Ground state of a quantum tree with five Dirichlet ends

The wires are AB, BC, CD, CF, DE, FH, HJ, IK, BO, EO, FO, IO of length 1; DG, HI, EO of length 3. On each, the Hamiltonian is −d²/dx². At an end marked O, ψ = 0. At the vertices A to K, ψ is continuous and its outgoing slopes add up to zero. Bound the lowest level λ₁.

Bounds are rounded outwards (lower ones down, upper ones up), and the tabulated energies are rounded up. Gaps come from the printed bounds.

The total length is 21, and cutting AB, DG, HJ or IK would isolate a part from O, so rearrangement onto an interval with one free end gives λ₁ ≥ π²/1764 ≥ 0.00559.

The torsion function w solves −w″ = 1. Its vertex values, named after the vertices, obey Σ(own − neighbour's)/ℓ = Σℓ/2, summed over a vertex's wires, of lengths ℓ:

2A − 2B = 1
−2A + 6B − 2C = 3
−2B + 6C − 2D − 2F = 3
−6C + 14D − 6E − 2G = 15
−6D + 14E = 15
−2C + 6F − 2H = 3
−2D + 2G = 9
−6F + 14H − 2I − 6J = 15
−2H + 14I − 6K = 15
−2H + 2J = 1
−2I + 2K = 1

So (A, B, C, D, E, F, G, H, I, J, K) = (2904, 2563, 3762, 4595, 2700, 3105, 7664, 4530, 2667, 4871, 3008)/682.

wire | ℓ | w, with x from the first end | maximum | ∫w | ∫w²
AB | 1 | 132/31 − x²/2 | 132/31 at A | 4.09 | 16.8
BC | 1 | 233/62 + 70x/31 − x²/2 | 171/31 at C | 4.72 | 22.5
CD | 1 | 171/31 + 587x/341 − x²/2 | 6.738 at D | 6.21 | 38.7
CF | 1 | 171/31 − 158x/341 − x²/2 | 171/31 at C | 5.12 | 26.3
DE | 1 | 4595/682 − 777x/341 − x²/2 | 6.738 at D | 5.43 | 30.1
DG | 3 | 4595/682 + 3x − x²/2 | 11.238 at G | 29.21 | 289.9
FH | 1 | 3105/682 + 883x/341 − x²/2 | 6.642 at H | 5.68 | 32.6
HI | 3 | 2265/341 + 201x/341 − x²/2 | 6.816 at x = 201/341 | 18.08 | 111.2
HJ | 1 | 2265/341 + x − x²/2 | 7.142 at J | 6.98 | 48.7
IK | 1 | 2667/682 + x − x²/2 | 4.411 at K | 4.24 | 18.0
BO | 1 | 233/62 − 101x/31 − x²/2 | 3.758 at B | 1.96 | 5.0
EO | 1 | 1350/341 − 2359x/682 − x²/2 | 3.959 at E | 2.06 | 5.6
EO | 3 | 1350/341 + 123x/682 − x²/2 | 3.975 at x = 123/682 | 8.19 | 26.6
FO | 1 | 3105/682 − 1382x/341 − x²/2 | 4.553 at F | 2.36 | 7.3
IO | 1 | 2667/682 − 1163x/341 − x²/2 | 3.911 at I | 2.04 | 5.4

For a positive function, the least value of −w″/w is a lower bound (Barta), so λ₁ ≥ 1/max w ≥ 0.08898. As a trial state, w gives λ₁ ≤ ∫w/∫w² ≈ 106.4/684.7, at most 0.1554.

Grounding one more vertex (ψ = 0 there) gives a lowest level of at most λ₂. The new torsion function peaks at 10.66 for A, 9.985 for B, 85/11 for C, 107/18 for D, 293/34 for E, 397/41 for F, 6.672 for G, 10.32 for H, 11.04 for I, 10.70 for J and 11.14 for K. With D grounded it has A = 47/18, B = 19/9, C = 20/9, E = 15/14, F = 55/18, G = 9/2, H = 49/9, I = 65/18, J = 107/18, K = 37/9 and peaks at J, so Barta gives λ₂ ≥ 0.168.

With more digits, the energy of w is 106.37537/684.70352 ≈ 0.15535975, and its variance is 21/684.70352 − 0.15535975² ≈ 0.006534. Temple's bound is 0.15535975 − 0.006534/(0.168 − 0.15535975), which leaves nothing. Each further step solves −v″ = w and replaces w by v. The table gives its energy and variance, and Temple's bound both with λ₂ ≥ 0.168 and with λ₂ ≥ 0.223, which an exact count of levels proves.

step | upper | variance | lower, with 0.168 | with 0.223 | smaller gap/upper | time so far
1 | 0.1554 | 0.006534 | no bound | 0.0587 | 62% | <1 ms
2 | 0.14257 | 0.000538 | 0.1214 | 0.1358 | 4.7% | 3 ms
3 | 0.1395 | 0.000156 | 0.1340 | 0.1376 | 1.4% | 6 ms
4 | 0.138407 | 5.74×10⁻⁵ | 0.13646 | 0.13772 | 0.50% | 8 ms

With the bound on λ₂ at 1.61 times the last energy, this converges slowly. On a wire of length ℓ, a solution of energy k² is fixed by its end values, which allows an exact count. The number of levels below k² is Σ⌊kℓ/π⌋ plus the number of negative Gaussian pivots of the vertex matrix with diagonal Σ cot kℓ and off-diagonals −1/sin kℓ.

Here every kℓ is below π, so only the pivots count.

k | pivots, A to K | count
0.3711 | 2.57, 4.75, 6.11, 4.39, 3.90, 5.95, 0.048, 3.43, 5.27, 0.198, 0.015 | 0
0.3712 | 2.57, 4.75, 6.11, 4.39, 3.90, 5.95, 0.048, 3.42, 5.27, 0.190, −0.039 | 1

The count alone gives 0.137715 ≤ λ₁ ≤ 0.137790. The iteration's best lower bound is sharper, so in all 0.13772 ≤ λ₁ ≤ 0.137790.